Density-matrix bounds for triplet stannylene (SnH₂) as its Sn–H bonds stretch, (6e, 6o)

The model geometry, chosen for the triplet, is C2v, with these bond lengths in Å: each Sn–H 1.72. Angle: H1–Sn–H2 119°. From there Sn–H1 and Sn–H2 are set to r = 1.5, 1.72, 2.1, 2.5, 2.9, 3.4 and 4.3 Å, the pieces moving rigidly. At each point H is the Coulomb Hamiltonian of 6 electrons in the 6 natural orbitals of a ³B₁ CASSCF/def2-SVP (core potential on Sn) solution, with 9 inner orbitals (4 a₁, 1 a₂, 2 b₁, 2 b₂) kept full. This finite model is defined by its integrals in double precision, and its lower bounds say nothing about the continuum.

Orbitals at 1.72 Å (C2v labels; main atomic weights):
1 (a₁): σ(Sn–H); Sn 5s 54%, H 1s 40%
2 (b₂): σ(Sn–H); H 1s 59%, Sn 5p 39%
3 (a₁): on Sn; Sn 5p 58%, Sn 5s 27%
4 (b₁): Sn 5pπ
5 (a₁): σ*(Sn–H); H 1s 45%, Sn 5p 35%
6 (b₂): σ*(Sn–H); Sn 5p 55%, H 1s 40%

E(r) is H's lowest triplet eigenvalue, in millihartree (mEh) from −214.443 hartree. The correlation energy will mean its depth below Φ, the high-spin determinant of these orbitals with most weight in that state. How do the lower bounds hold up along this path, and what do they prove about its shape?

Energy bounds are rounded outwards (lower ones down, upper ones up). The gaps and percentages that follow come from the printed numbers, and are rounded up where marked ≤.

⟨H⟩ is linear in the one- and two-electron density matrices (the moments), so its minimum under conditions that every state obeys is a lower bound, here certified in interval arithmetic. The minimizing moments are called the optimum. With annihilators a, occupations n = a†a and their total N, ⟨B†B⟩ ≥ 0 for any linear combination B of monomials aa (D), a†a† (Q) or a†a (G). For aaa (T1) or a†aa (T2), the three-electron terms cancel in ⟨B†B + BB†⟩ ≥ 0. With S_z = S = 1, the sum rules are ⟨X(N↑ − 4)⟩ = ⟨X(N↓ − 2)⟩ = ⟨XS₊⟩ = 0 for X = 1 or a†a.

Full CI gives the trial state Ψ (³B₁), which is numerically exact, so the gaps below are the lower bounds' own slack.
r | natural occupations | weight of Φ | correlation energy | E ≤
1.5 Å | 1.98 1.97 1.00 1.00 0.02 0.02 | 0.98 | 29.0 | 0.343
1.72 Å | 1.98 1.96 1.00 1.00 0.04 0.02 | 0.96 | 35.3 | −35.582
2.1 Å | 1.96 1.90 1.01 1.00 0.07 0.05 | 0.92 | 54.9 | −3.614
2.5 Å | 1.96 1.79 1.02 1.00 0.13 0.11 | 0.83 | 81.5 | 44.897
2.9 Å | 1.97 1.62 1.02 1.00 0.26 0.14 | 0.71 | 107 | 76.076
3.4 Å | 1.97 1.40 1.00 1.00 0.56 0.07 | 0.53 | 149 | 94.918
4.3 Å | 1.97 1.12 1.00 1.00 0.88 0.03 | 0.32 | 222 | 99.924
At 3.4 Å and 4.3 Å, Φ is a poor reference. It may lie well above the Hartree–Fock determinant, which would make the relative gaps there look smaller.

Lower bounds, with each gap as a share of the correlation energy:
r | DQ | DQG | DQG+T1 | DQG+T1+T2
1.5 Å | −13.82 (49%) | −0.943 (4.4%) | 0.262 (0.28%) | 0.341 (≤ 0.0069%)
1.72 Å | −51.36 (45%) | −37.195 (4.6%) | −35.714 (0.37%) | −35.586 (0.011%)
2.1 Å | −28.9 (46%) | −5.97 (4.3%) | −3.903 (0.53%) | −3.632 (0.033%)
2.5 Å | 4.5 (50%) | 41.37 (4.3%) | 44.237 (0.81%) | 44.853 (0.054%)
2.9 Å | 5.6 (66%) | 71.86 (3.9%) | 74.854 (1.1%) | 76.014 (0.058%)
3.4 Å | 1.5 (63%) | 90.94 (2.7%) | 94.069 (0.57%) | 94.866 (0.035%)
4.3 Å | 8.9 (41%) | 97.18 (1.2%) | 99.884 (0.018%) | 99.920 (0.0018%)
mean seconds | 0.2 | 0.3 | 0.5 | 2.4

Next is the DQG optimum, uncertified. An eigenvalue is the least value of a condition's mean square over B with coefficients of norm 1 (– if above −10⁻⁵). At 3.4 Å and 4.3 Å another triplet is so close that the optimum may resemble a mixture of states.
r | DQG gap | largest difference from Ψ's occupations | T1 eigenvalue | T2 eigenvalue | gap closed by T1
1.5 Å | 1.286 | 0.0015 | −0.0028 | −0.0049 | 94%
1.72 Å | 1.613 | 0.0019 | −0.0039 | −0.0061 | 92%
2.1 Å | 2.356 | 0.0061 | −0.0079 | −0.011 | 88%
2.5 Å | 3.527 | 0.011 | −0.011 | −0.017 | 81%
2.9 Å | 4.216 | 0.024 | −0.016 | −0.022 | 71%
3.4 Å | 3.978 | 0.037 | −0.018 | −0.023 | 79%
4.3 Å | 2.744 | 0.017 | −0.015 | −0.019 | 99%

At 1.72 Å, Ψ has the leading weights |221100⟩ 0.964, |111111⟩ 0.0071, |201120⟩ 0.0059 (digits are occupations of that point's natural orbitals, in order). The DQG optimum violates T1, for example on orbitals 2 [σ(Sn–H)], 3 [on Sn] and 5, 6 [σ*(Sn–H)]. Take B₁ = a₆↓a₅↓a₂↑ and B₂ = a₆↓a₃↓a₂↑ (braces are anticommutators).
rounded mean of | Ψ | DQG
{B₁†, B₁} = n₂↑n₅↓n₆↓ + (1−n₂↑)(1−n₅↓)(1−n₆↓) = 1 − n₂↑ − n₅↓ − n₆↓ + n₂↑n₅↓ + n₂↑n₆↓ + n₅↓n₆↓ | 0.0065 | 0.0072
{B₂†, B₂} = n₂↑n₃↓n₆↓ + (1−n₂↑)(1−n₃↓)(1−n₆↓) | 0.0080 | 0.0047
{B₁†, B₂} = [n₂↑n₆↓ − (1−n₂↑)(1−n₆↓)]a†₅↓a₃↓ = −(1 − n₂↑ − n₆↓)a†₅↓a₃↓ | 0.0069 | 0.0072
In the last column the cross term's size exceeds the Cauchy–Schwarz limit √(0.0072×0.0047) = 0.0058. For B = B₁ − B₂, ⟨B†B + BB†⟩ = 0.0072 + 0.0047 − 2×0.0072 = −0.0025, against 0.0007 in Ψ. Alone, this 2×2 block gives E ≥ −37.143, closing 3.2% of the gap.

That optimum also violates T2, for example on orbitals 2 [σ(Sn–H)], 3 [on Sn] and 5, 6 [σ*(Sn–H)]. Take B₁ = a†₂↓a₆↑a₅↑, B₂ = a†₃↓a₆↑a₂↑ and B₃ = a†₅↓a₆↑a₂↑.
rounded mean of | Ψ | DQG
{B₁†, B₁} = (1−n₂↓)n₅↑n₆↑ + n₂↓(1−n₅↑)(1−n₆↑) = n₂↓ − n₂↓n₅↑ − n₂↓n₆↑ + n₅↑n₆↑ | 0.9646 | 0.9687
{B₂†, B₂} = n₂↑(1−n₃↓)n₆↑ + (1−n₂↑)n₃↓(1−n₆↑) | 0.0095 | 0.0088
{B₃†, B₃} = n₂↑(1−n₅↓)n₆↑ + (1−n₂↑)n₅↓(1−n₆↑) | 0.0090 | 0.0055
{B₁†, B₂} = [n₆↑ + (1−n₆↑)]a†₃↓a†₅↑a₂↓a₂↑ = a†₃↓a†₅↑a₂↓a₂↑ | −0.0642 | −0.0717
{B₁†, B₃} = −[n₆↑ + (1−n₆↑)]a†₅↑a†₅↓a₂↓a₂↑ = −a†₅↑a†₅↓a₂↓a₂↑ | 0.0759 | 0.0728
{B₂†, B₃} = −[n₂↑n₆↑ − (1−n₂↑)(1−n₆↑)]a†₅↓a₃↓ = (1 − n₂↑ − n₆↑)a†₅↓a₃↓ | −0.0027 | −0.0031
For B = B₁ + 4B₂ − 8B₃, the last column gives ⟨B†B + BB†⟩ = 0.9687 + 16×0.0088 + 64×0.0055 − 8×0.0717 − 16×0.0728 + 64×0.0031 = −0.0785, against 0.1374 in Ψ. Alone, this 3×3 block gives E ≥ −37.171, closing 1.5% of the gap.

At 2.9 Å, where the DQG gap is largest in mEh, Ψ has the leading weights |221100⟩ 0.712, |211110⟩ 0.120, |202101⟩ 0.058. The DQG optimum violates T1, for example on orbitals 4 [Sn 5pπ] and 6 [on Sn]. For B = a₆↑a₄↓a₄↑, {B†, B} = n₄↑n₄↓n₆↑ + (1−n₄↑)(1−n₄↓)(1−n₆↑) = 1 − n₄↑ − n₄↓ − n₆↑ + n₄↑n₄↓ + n₄↑n₆↑ + n₄↓n₆↑ has the rounded mean 0.000 in Ψ, but −0.007 in that optimum. Alone, this inequality gives E ≥ 71.91, closing 1.2% of the gap.

That optimum also violates T2, for example on orbitals 1 [Sn 5s] and 3 [nonbonding]. For B = a†₁↓a₃↑a₁↑, {B†, B} = n₁↑(1−n₁↓)n₃↑ + (1−n₁↑)n₁↓(1−n₃↑) = n₁↓ − n₁↑n₁↓ + n₁↑n₃↑ − n₁↓n₃↑ has the mean 0.003 in Ψ, but −0.004 in that optimum. Alone, this inequality gives E ≥ 71.88, closing 0.5% of the gap.

At 4.3 Å, Ψ has the leading weights |211110⟩ 0.466, |221100⟩ 0.317, |201120⟩ 0.201. The DQG optimum violates T1, for example on orbitals 1 [Sn 5s], 4 [Sn 5pπ] and 6 [Sn 5p]. Take B₁ = a₆↓a₄↑a₁↓ and B₂ = a₆↓a₄↓a₁↑.
rounded mean of | Ψ | DQG
{B₁†, B₁} = n₁↓n₄↑n₆↓ + (1−n₁↓)(1−n₄↑)(1−n₆↓) = 1 − n₁↓ − n₄↑ − n₆↓ + n₁↓n₄↑ + n₁↓n₆↓ + n₄↑n₆↓ | 0.000 | 0.000
{B₂†, B₂} = n₁↑n₄↓n₆↓ + (1−n₁↑)(1−n₄↓)(1−n₆↓) | 0.000 | −0.002
{B₁†, B₂} = [n₆↓ + (1−n₆↓)]a†₁↓a†₄↑a₄↓a₁↑ = a†₁↓a†₄↑a₄↓a₁↑ | 0.000 | 0.010
The last column's −0.002 for B₂ is already impossible, and the cross term makes it worse. For B = B₁ − B₂, ⟨B†B + BB†⟩ = 0.000 − 0.002 − 2×0.010 = −0.022, against 0.000 in Ψ. Alone, this 2×2 block, the better of two tried, gives E ≥ 98.164, closing 36% of the gap.

One point's lower bound and another's upper bound enclose E(4.3 Å) − E(1.72 Å), which the trial energies put at 135.506.
conditions | at least | at most | width over that
DQG | 97.18 − (−35.582) = 132.762 | 99.924 − (−37.195) = 137.119 | 3.2%
DQG+T1 | 99.884 − (−35.582) = 135.466 | 99.924 − (−35.714) = 135.638 | 0.13%
DQG+T1+T2 | 99.920 − (−35.582) = 135.502 | 99.924 − (−35.586) = 135.51 | 0.0059%
DQ proves that 1.72 Å is the lowest of these points in this orbital space.